Weighted clusters for the mixed-field Ising model on a four-coordinated tetragonal net, J = (−1, 1, 0.8), g = 3, h = 0.8

Spins 1/2 with Pauli matrices X, Y, Z sit on an infinite four-coordinated tetragonal net. Its 3D cell has eight sites (A1 to A8), and A4(1,0,0) is A4 shifted by (1,0,0) cells. Each cell's 16 bonds form three symmetry classes:
class 1, J₁ = −1: A1–A3, A2–A4, A5–A8, A6–A7 (making dimers)
class 2, J₂ = 1: A1–A6, A2–A8, A3–A7, A4–A5 (making dimers)
class 3, J₃ = 0.8: A1–A2, A1–A4(1,0,0), A2–A3(0,−1,0), A3–A4(1,1,0), A5–A6(0,−1,−1), A5–A7(0,0,−1), A6–A8(1,1,1), A7–A8(1,0,1) (making squares)
H = Σ J ZᵢZⱼ − h Σ Xᵢ − g Σ Zᵢ counts each bond once, with g = 3 and h = 0.8. Bound the ground-state energy per site, e.

Bounds are rounded outwards (lower ones down, upper ones up). Gaps and percentages come from the printed numbers.

Let z₁, z₂, z₃ be the means of ⟨ZZ⟩ over each class, x that of ⟨X⟩ over the sites and m that of ⟨Z⟩ over the sites. Then e = −0.5 z₁ + 0.5 z₂ + 0.8 z₃ − 0.8 x − 3m. A site's X term anticommutes with its half of its bonds plus its Z term, of norm 4.8. Their squares add, so e ≥ −√(0.8² + 4.8²) ≥ −4.8663.

Any state bounds e from above. These repeat a unit along the given cell vectors, perhaps with commuting or disjoint gates on top, so that interval arithmetic can evaluate them on the infinite lattice.
optimized unit | repeated by | e ≤
eight unentangled spins | (1,0,0) (0,1,0) (0,0,1) | −2.4010
eight spins with 16 commuting gates exp(−iθSᶻSᶻ), one a bond, in local axes | (1,0,0) (0,1,0) (0,0,1) | −2.4127
one 16-site cluster | (1,1,0) (1,−1,0) (0,0,1) | −2.4109
one 16-site cluster joined by four 4-site gates | (1,1,0) (1,0,−1) (1,−1,0) | −2.4144

For Anderson's cluster bound, spread one cell's total couplings, −4 for z₁, 4 for z₂, 6.4 for z₃, −6.4 for x and −24 for m, over the matching terms in a cluster, to make an operator W. Averaged over its symmetry copies, ⟨W⟩ = 8e in the ground state, so e ≥ λ/8 for its lowest eigenvalue λ. The weights can be tuned, and other terms added with weights that cancel over equivalent places, since neither changes that average. These are five of 36 clusters tried with tuned weights, each the best trade-off of bound and simplicity in its size range, except III, picked as a weaker contrast:
I, a class-3 bond with four of its six neighbours: A1, A2, A3, A4, A6, A8
II, a class-1 bond with its six neighbours: A1, A3, A6, A7, A2, A2(0,1,0), A4(1,0,0), A4(1,1,0)
III, an octagon: A1, A2, A4, A1(−1,0,0), A6(−1,0,0), A8(0,1,1), A5(0,1,1), A6
IV, an octagon with three of its twelve neighbours: A1, A2, A4, A5, A7(0,0,−1), A8(1,0,0), A2(1,0,0), A4(1,0,0), A3(0,−1,0), A8, A5(1,0,0)
V, A1 with its four neighbours and seven further sites: A1, A3, A6, A7, A2, A4(1,0,0), A3(0,−1,0), A2(0,1,0), A4(1,1,0), A5(0,1,1), A8(1,1,1), A7(0,1,0)

The table has certified lower bounds on e, with the number of free weights in brackets. The gap is from a row's best bound to the best trial state's energy, relative to that energy's magnitude, 2.4144.
cluster | sites | bonds by class | equal weights | tuned weights | added pair terms | added three-site terms | gap | seconds
I | 6 | 2+2+1 | −2.9548 | −2.4187 (4) | −2.4184 (7) | none free | 0.17% | 0.2
II | 8 | 2+2+4 | −3.3655 | −2.4160 (5) | −2.4159 (11) | −2.4159 (25) | 0.062% | 0.7
III | 8 | 2+2+4 | −2.7394 | −2.4257 (2) | −2.4255 (3) | none free | 0.46% | 0.2
IV | 11 | 4+4+6 | −2.5286 | −2.4169 (16) | −2.4155 (98) | not run | 0.046% | 12
V | 12 | 2+2+10 | −2.9726 | −2.4158 (22) | not run | not run | 0.058% | 24
On IV, tuned weights close 98% of the gap from −2.5286 and added pair terms 1.2%. The 6 sites of I beat the 8 of III by 0.0071.

Number the sites of I from 1 to 6. Each row's terms share its weight evenly.
for | terms | equal weight | mean in a ground state of that W | tuned weight
z₁ | 1–3, 2–4 | −4 | 0.107 | −4
z₂ | 1–5, 2–6 | 4 | 0.017 | 4
z₃ | 1–2 | 6.4 | −0.848 | 6.4
x | 1, 2 | −32/15 | 0.448 | −6.1
x | 3, 4 | −32/15 | 0.306 | −0.3
x | 5, 6 | −32/15 | 0.327 | 0
m | 1, 2 | −8 | 0.067 | −22.7
m | 3, 4 | −8 | 0.942 | 2.4
m | 5, 6 | −8 | 0.934 | −3.7
Equal weights let m be 0.067 on site 1 but 0.942 on the equivalent site 3. Tuning gives these two terms the weights −11 and 1.2, and both means become 0.842 in a mixture of the tuned W's lowest states. With these rounded weights, interval Cholesky factorization proves W ≥ −19.3554, so e ≥ −2.4195. The table's −2.4187 comes from a separate certificate, with the weights tuned to seven decimals.

The best lower bound is the table's entry for IV with added pair terms, whose certificate isn't printed. So −2.4155 ≤ e ≤ −2.4144. Diagonalizing 16 sites with periods (1,1,0) (1,−1,0) (0,0,1) gives an uncertified −2.4148.

Retuning cluster II, without added terms, at other values of h gives these bounds, beside some of its uncertified means:
h | e ≥ | x
0.2 | −2.2144 | 0.14
0.4 | −2.2570 | 0.28
0.6 | −2.3259 | 0.40
1 | −2.5223 | 0.56
1.2 | −2.6406 | 0.62
1.6 | −2.9032 | 0.69
Used as a trial state at another h, the original ground state has energy e + (−x)(h − 0.8), which can't be below that row's bound. Since e ≤ −2.4144, h = 1 gives x ≤ (−2.5223 + 2.4144)/(−0.2) ≤ 0.540 and h = 0.6 gives x ≥ (−2.3259 + 2.4144)/0.2 ≥ 0.442.